Pairing of 48 active spin-½ atoms in shells of a 2:1 prolate trap: quasi-spin bounds

Above four frozen levels, the model keeps four levels at ε = 0, 1, 2, 3 (in model units), with room for Ω = 6, 6, 10, 10 time-reversed pairs. All 48 spin-½ atoms are paired (seniority 0). With p_j pairs in level j, and S₊ = Σ S_j₊ creating a pair in any state,
H = 2 p₂ + 4 p₃ + 6 p₄ − G S₊S₋, G = 0.15.
Bound the lowest energy E in this sector.

Bounds are rounded outwards (lower ones down, upper ones up), and the terms that go into them to the safe side. Gaps come from the printed numbers, unless stated otherwise.

The levels are quasi-spins 3, 3, 5, 5, with S_j₊S_j₋ = p_j(Ω_j − p_j + 1). The Fermi sea p = (6, 6, 10, 2) gives E ≤ 64 − 0.15·(6·1 + 6·1 + 10·1 + 2·9) = 58. The total quasi-spin is ≤ 16, so its Casimir gives S₊S₋ ≤ 24·9 = 216 and E ≥ 64 − 0.15·216 = 31.6. The state φ that attains 216 fills each level to 3/4, and has energy (3/4)·112 − 32.4 ≤ 51.60.

Pair vibrations (RPA). Close the lowest three levels, with 22 pairs and energy 52. Let b = S_j₋/√Ω_j above and S_j₊/√Ω_j below. Then b†b is at most the number of excitations and [b, b†] ≤ 1, so Bogoliubov's sum of squares for true bosons, if stable, still bounds H from below. Give the bosons the coupling 0.042, and bound the other 0.108 of G by the Casimir. The modes solve
6/z + 6/(z − 2) + 10/(z − 4) + 10/(6 − z) = 1/0.042.
At z = 5.193 the left side is at most 1.1555 + 1.8792 + 8.3823 + 12.3916 < 1/0.042, so this chemical potential is stable, and the roots below that are ≤ 0.214, 2.249 and 4.85. Their shifts from the closed levels give the zero-point energy, and the two extra pairs count at the chemical potential, so E ≥ 52 + 2·5.193 − (0.214 − 0) − (2.249 − 2) − (4.85 − 4) − 0.108·216 ≥ 37.74.

Cauchy–Schwarz. Here the hole ordering S₊S₋ = S₋S₊ + 16 does better. With weights w = 0.13, 0.17, 0.32, 0.38 of sum 1, S₋S₊ ≤ Σ S_j₋S_j₊/w_j, so H ≥ Σ f_j(p_j) − 2.4 with convex f_j:
f₁ = −(0.15/0.13)(p + 1)(6 − p), increments −4.62, −2.31, 0, 2.31, 4.62, 6.92
f₂ = 2 p − (0.15/0.17)(p + 1)(6 − p), increments −1.53, 0.24, 2.00, 3.76, 5.53, 7.29
f₃ = 4 p − (0.15/0.32)(p + 1)(10 − p), increments 0.25, 1.19, 2.13, 3.06, …, 8.69
f₄ = 6 p − (0.15/0.38)(p + 1)(10 − p), increments 2.84, 3.63, 4.42, 5.21, …, 9.95
The 24 smallest increments end at 6.81 (next: 6.92) and give p = (5, 5, 8, 6), so E ≥ −6.924 + 4.705 + 23.562 + 24.947 − 2.4 ≥ 43.89.

Two-level pieces. Write H as a sum of three pieces, each with one step of the spectrum and a share of G, so that E is at least the sum of their minima. With q pairs above level k, a piece is tridiagonal in q, for two quasi-spins that Perron–Frobenius makes maximal.
k | piece | quasi-spins | q | lowest ≥
1 | 2 q − 0.018 S₊S₋ | 3, 13 | 18 to 24 | 32.838
2 | 2 q − 0.054 S₊S₋ | 6, 10 | 12 to 20 | 15.698
3 | 2 q − 0.078 S₊S₋ | 11, 5 | 2 to 10 | −4.252
Piece 1 has diagonal (32.976, 35.084, 37.264, 39.516, 41.84, 44.236, 46.704) and off-diagonal −0.018·(√912, √1400, √1512, √1320, √920, √432). Shifted by −32.838, its pivots are 0.138, 0.105, 0.0970, 1.63, 8.74, 11.4, 14 > 0.
Summing all three, E ≥ 44.28.

Barta. No off-diagonal element of H is positive, so E is at least the least local energy Hψ/ψ of any ψ > 0. With the amplitude Π x_j^p_j on each placement of the 24 pairs, Hψ/ψ = Σ 2ε_j p_j − G[24 + (Σ p_j/x_j)(Σ (Ω_j − p_j) x_j)]. For x = 1, 0.781, 0.56, 0.341, the five lowest of the 157 fillings p and the highest are
(4, 0, 10, 10): 100 − 0.15·(24 + 51.183·6.686) ≥ 45.06
(0, 4, 10, 10): 108 − 0.15·(24 + 52.305·7.562) ≥ 45.07
(6, 6, 10, 2): 64 − 0.15·(24 + 37.405·2.728) ≥ 45.09
(3, 1, 10, 10): 102 − 0.15·(24 + 51.464·6.905) ≥ 45.09
(1, 3, 10, 10): 106 − 0.15·(24 + 52.024·7.343) ≥ 45.09
(2, 6, 10, 6): 88 − 0.15·(24 + 45.135·5.364) ≥ 48.08
So E ≥ 45.06.

The projected BCS state (S₁₊ + 0.74 S₂₊ + 0.5 S₃₊ + 0.31 S₄₊)²⁴|0⟩/24! has a squared norm of about 4.33×10⁻⁶, the t²⁴ coefficient of (1 + t)⁶ (1 + 0.5476 t)⁶ (1 + 0.25 t)¹⁰ (1 + 0.0961 t)¹⁰. It has ⟨p⟩ ≈ 5.59, 5.28, 7.66, 5.47 and, from unrounded values, Σ 2ε_j⟨p_j⟩ ≤ 74.03762 and ⟨S₊S₋⟩ ≥ 185.65796, so E ≤ 74.03762 − 0.15·185.65796 ≤ 46.1890. Barta's least and greatest local energies Hψ/ψ for a converged ψ > 0 (157 components, 20 ms) give 46.1847 ≤ E ≤ 46.1848, with ⟨p⟩ ≈ 5.59, 5.28, 7.69, 5.44. That upper bound is a gain of 11.8152 on the sea, of which this projected state misses 0.036%.

The column G = 0.15 gives the gap from each lower bound above to 46.1848, as a share of that gain. The other two use their own gains, and retuned, unrounded bounds.
method | G = 0.0375 | G = 0.15 | G = 0.6 | time
Casimir | 1600% | 123% | 21% | <1 ms
bosons | 94% | 71% | 14% | 70 ms
Cauchy–Schwarz | 3.5% | 19% | 14% | 50 ms
two-level pieces | 88% | 16% | 0.84% | 30 ms
Barta | 138% | 9.5% | 0.44% | 30 ms